An organic radical with 11 nuclei, in a field

An electron spin 1/2 has H = 400 Sᶻ + Σ A S·I (model values, MHz) with 3 × ¹H (I = 1/2, A = 5), 4 × ¹⁹F (I = 1/2, A = −15), 3 × ¹H (I = 1/2, A = −24) and 1 × ³¹P (I = 1/2, A = −30). Bound the lowest energy E at M = Sᶻ + Σ Iᶻ = −2, 0 and 4.

Bounds are rounded outwards (lower ones down, upper ones up), and the pieces' minima and the coefficients in Hψ/ψ are rounded down. Gains and percentages come from the printed bounds.

A star of bonds has no sign problem, so by Perron–Frobenius each group's total spin K is maximal in the lowest state, K = (3/2, 2, 3/2, 1/2). Give each a piece A S·K + βSᶻ − μm, with m = Sᶻ + Kᶻ. These sum to H − μM if Σβ = 400 + 3μ, and then E ≥ μM + the sum of their minima. Their lower Breit–Rabi levels are −A/4 − μm − ½√(A²(K+½)² + 2Aβm + β²), or AK/2 ± β/2 − μm in the stretched states m = ±(K+½). With μ = 0, β = (400, 0, 0, 0) gives E ≥ −203.797 − 15.000 − 18.000 − 7.500 = −244.297 at every M.

Barta's bound is E ≥ min Hψ/ψ for any ψ > 0, with the off-diagonal elements made negative. View a group as 2K qubits with n up, and take ψ = Π zⁿ. To the diagonal energy, flip-flops add −Σ|A|z(2K − n)/2 with the electron up, and −Σ|A|n/(2z) with it down.

M = −2. The basis state Sᶻ = −1/2, Kᶻ = (3/2, −1, −3/2, −1/2) gives E ≤ −(400 + 5×3/2 + 15×1 + 24×3/2 + 30×1/2)/2 = −236.75. With μ = 6.73 the minima are:
  A = 5, β = 80, at m = 1: −1.25 − 6.73 − ½√(10² + 800 + 80²) ≥ −50.701
  A = −15, β = 268.19, at m = −3/2: 3.75 + 10.095 − ½√(37.5² + 12068.55 + 268.19²) ≥ −132.272
  A = −24, β = 53, at m = −2 (stretched): −18 − 26.5 + 13.46 ≥ −31.040
  A = −30, β = 19, at m = −1 (stretched): −7.5 − 9.5 + 6.73 ≥ −10.270
So E ≥ −50.701 − 132.272 − 31.040 − 10.270 − 13.46 = −237.743. With z = (18, 9.1, 2.3, 1.8), Hψ/ψ is at least:
  electron up, Σn = 3: −281.05 + 47.5n₁ + 60.75n₂ + 15.6n₃ + 12n₄, least at (0, 0, 2, 1): −237.85
  electron down, Σn = 4: −236.75 − 2.639n₁ + 6.675n₂ + 6.782n₃ + 6.666n₄, least at (3, 0, 0, 1): −238.001
So E ≥ −238.001 by Barta. Diagonalizing 39 states certifies [−237.40732, −237.40731], with ⟨Kᶻ⟩ ≈ (1.50, −1.03, −1.47, −0.49).

M = 0. The basis state Sᶻ = −1/2, Kᶻ = (3/2, 1, −3/2, −1/2) gives E ≤ −(400 + 5×3/2 − 15×1 + 24×3/2 + 30×1/2)/2 = −221.75. With μ = 7.43 the minima are:
  A = 5, β = 60, at m = 1: −1.25 − 7.43 − ½√(10² + 600 + 60²) ≥ −41.468
  A = −15, β = 274, at m = −1/2: 3.75 + 3.715 − ½√(37.5² + 4110 + 274²) ≥ −134.479
  A = −24, β = 66, at m = −2 (stretched): −18 − 33 + 14.86 ≥ −36.140
  A = −30, β = 22.29, at m = −1 (stretched): −7.5 − 11.145 + 7.43 ≥ −11.215
So E ≥ −41.468 − 134.479 − 36.140 − 11.215 = −223.302. With z = (15.7, 11.1, 2.32, 1.84), Hψ/ψ is at least:
  electron up, Σn = 5: −325.12 + 41.75n₁ + 75.75n₂ + 15.84n₃ + 12.6n₄, least at (1, 0, 3, 1): −223.25
  electron down, Σn = 6: −236.75 − 2.66n₁ + 6.824n₂ + 6.827n₃ + 6.847n₄, least at (3, 3, 0, 0): −224.258
So E ≥ −224.258 by Barta. Diagonalizing 54 states certifies [−222.8302, −222.8301], with ⟨Kᶻ⟩ ≈ (1.50, 0.92, −1.44, −0.49).

M = 4. The basis state Sᶻ = −1/2, Kᶻ = (3/2, 2, 3/2, −1/2) gives E ≤ −(400 + 5×3/2 − 15×2 − 24×3/2 + 30×1/2)/2 = −178.25. With μ = 12.4 the minima are:
  A = 5, β = 29.2, at m = 1: −1.25 − 12.4 − ½√(10² + 292 + 29.2²) ≥ −31.290
  A = −15, β = 139, at m = 3/2: 3.75 − 18.6 − ½√(37.5² − 6255 + 139²) ≥ −75.001
  A = −24, β = 185, at m = 0: 6 − ½√(48² + 185²) ≥ −89.563
  A = −30, β = 84, at m = −1 (stretched): −7.5 − 42 + 12.4 ≥ −37.100
So E ≥ −31.290 − 75.001 − 89.563 − 37.100 + 49.6 = −183.354. With z = (68, 24, 15, 4), Hψ/ψ is at least:
  electron up, Σn = 9: −1593.25 + 172.5n₁ + 172.5n₂ + 168n₃ + 45n₄, least at (3, 2, 3, 1): −181.75
  electron down, Σn = 10: −236.75 − 2.537n₁ + 7.187n₂ + 11.2n₃ + 11.25n₄, least at (3, 4, 3, 0): −182.013
So E ≥ −182.013 by Barta. Diagonalizing 13 states certifies [−180.50650, −180.50649], with ⟨Kᶻ⟩ ≈ (1.50, 1.98, 1.36, −0.35).

Each bound's distance from the upper end of E's enclosure, relative to that end's gain below the basis state. The last two bounds optimize a log ψ that is quadratic in the n's:
M | gain | pieces | Barta | quadratic, lower | quadratic, upper
−2 | 0.65731 | 51% | 90% | −237.429 (3.3%) | −237.40730 (<0.01%)
0 | 1.0801 | 44% | 132% | −222.860 (2.8%) | −222.8270 (0.29%)
4 | 2.25649 | 126% | 67% | −180.50651 (<0.01%) | −180.50649 (<0.01%)